Bounds on the spin states of a dimer of σ-bonded four-orbital ions with 13 electrons

The cluster has eight orbitals and 13 electrons, with model parameters in eV:
- ions A and B: orbitals σ, a, b and c at ε = 0; U = 1.5, J = 0.3
Each atom has Σ εᵢnᵢ + U Σ nᵢ↑nᵢ↓, plus Kanamori's (U − 5J/2)nᵢnⱼ − 2J Sᵢ·Sⱼ + J(c†ᵢ↑c†ᵢ↓cⱼ↓cⱼ↑ + h.c.) for each pair of its orbitals. The hopping −t Σσ (c†ᵢσ cⱼσ + h.c.) has t = 1 for A(σ)–B(σ).

E(S) is this finite model's lowest energy with total spin S, measured from 30.6 eV, the rounded minimum without hopping. Which spin is lowest, and how much of the Hilbert space does a proof need?

Bounds are rounded outwards (lower ones down, upper ones up, after a tiny safety margin that can shift even round values). Differences and percentages come from the printed numbers.

Write n(s) for an atom with n electrons and spin s. The atomic multiplets used below are
- A and B: 5(1/2) at 8.7 and 9.6; 6(1) at 12.6; 6(0) at 13.2 and 14.4; 7(1/2) at 18; 8(0) at 24

Sort the states of spin S into classes by the multiplet on each atom, merging classes that differ by a symmetry of the bond pattern. If a state's parts have lengths xₖ, then ⟨H⟩ ≥ Σ fₖxₖ² − 2Σ τₖₗxₖxₗ, where fₖ is class k's atomic energy and τₖₗ, for l < k, is the norm of the hopping between two classes. So this comparison matrix's lowest eigenvalue bounds E(S) from below. H also conserves the parity of the electron count in each of {A(σ), B(σ)}, A(a), A(b), A(c), B(a), B(b) and B(c), so each parity sector can have its own matrix, and E(S) is at least the least of their bounds. Numerically a lowest state lies in (even, even, even, odd, even, even, even) for S = 1/2 and (odd, even, even, odd, even, odd, even) for S = 3/2. There the matrix has five classes for S = 1/2 and one class for S = 3/2. Hopping within a class lowers f by the amount shown.

class | A B | f | τ to earlier rows, S = 1/2 | τ to earlier rows, S = 3/2 | x² at the bound, S = 1/2 | true weight
1 | 7(1/2) 6(1) | 0 | – | 1.00 within | 0.481 | 0.546
2 | 7(1/2) 6(0) | 0.6 | 1.06 to 1, 0.612 within | no such state | 0.382 | 0.332
3 | 7(1/2) 6(0) | 1.8 | 0.612 to 1, 0.354 to 2 | no such state | 0.034 | 0.031
4 | 8(0) 5(1/2) | 2.1 | 1.00 to 1, 0.577 to 2 | no such state | 0.078 | 0.069
5 | 8(0) 5(1/2) | 3 | 0.707 to 1, 0.408 to 2 | no such state | 0.025 | 0.022

With their entries unrounded, the matrices' lowest eigenvalues are at least −1.673 and −1.001. Next, keep all states below a cut in f. Alone they give an upper bound. Keeping their coupling to the rest, whose own block is replaced by floors from its comparison matrix, gives a lower bound. For S = 1/2 the cuts keep 120 and 160 of 168 states. The last row is a verified diagonalization, and the others took 0.2 s in all.

method | E(1/2) | E(3/2)
classes by charge alone | ≥ −1.555 | ≥ −1.387
classes by multiplet | ≥ −2.221 | ≥ −1.387
classes by multiplet and parity | ≥ −1.673 | ≥ −1.001
cut at 1 eV | [−1.354, −0.899] | [−1.001, −0.999]
cut at 3 eV | [−1.354, −1.257] | [−1.001, −0.999]
all states | [−1.3533, −1.3532] | [−1.0001, −0.9999]

For S = 1/2 the multiplet bound in the sector shown misses the last row's upper end by 0.3198 eV, or 24% of |E(1/2)|, which measures the gain from hopping. Making the true state's couplings between classes all negative changes nothing, so the slack comes from its parts not attaining the norms and floors. Finer classes needn't help: for S = 1/2, splitting the charge classes by multiplet lowers the bound. The ground state is a doublet, and the quartet is 353.1 to 353.4 meV higher. Given its upper bound, the rows down to classes by multiplet and parity already exclude the other spin shown.

With every hopping scaled, the bound by multiplet and parity and a numerical eigenvector give these brackets.

factor | E(1/2) | E(3/2) | width/|E(1/2)|
0.25 | [−0.195, −0.176] | [−0.25001, −0.24999] | 11%
0.5 | [−0.621, −0.494] | [−0.50001, −0.49999] | 26%
1.5 | [−2.796, −2.286] | [−1.50001, −1.49999] | 22%
2 | [−3.943, −3.247] | [−2.00001, −1.99999] | 21%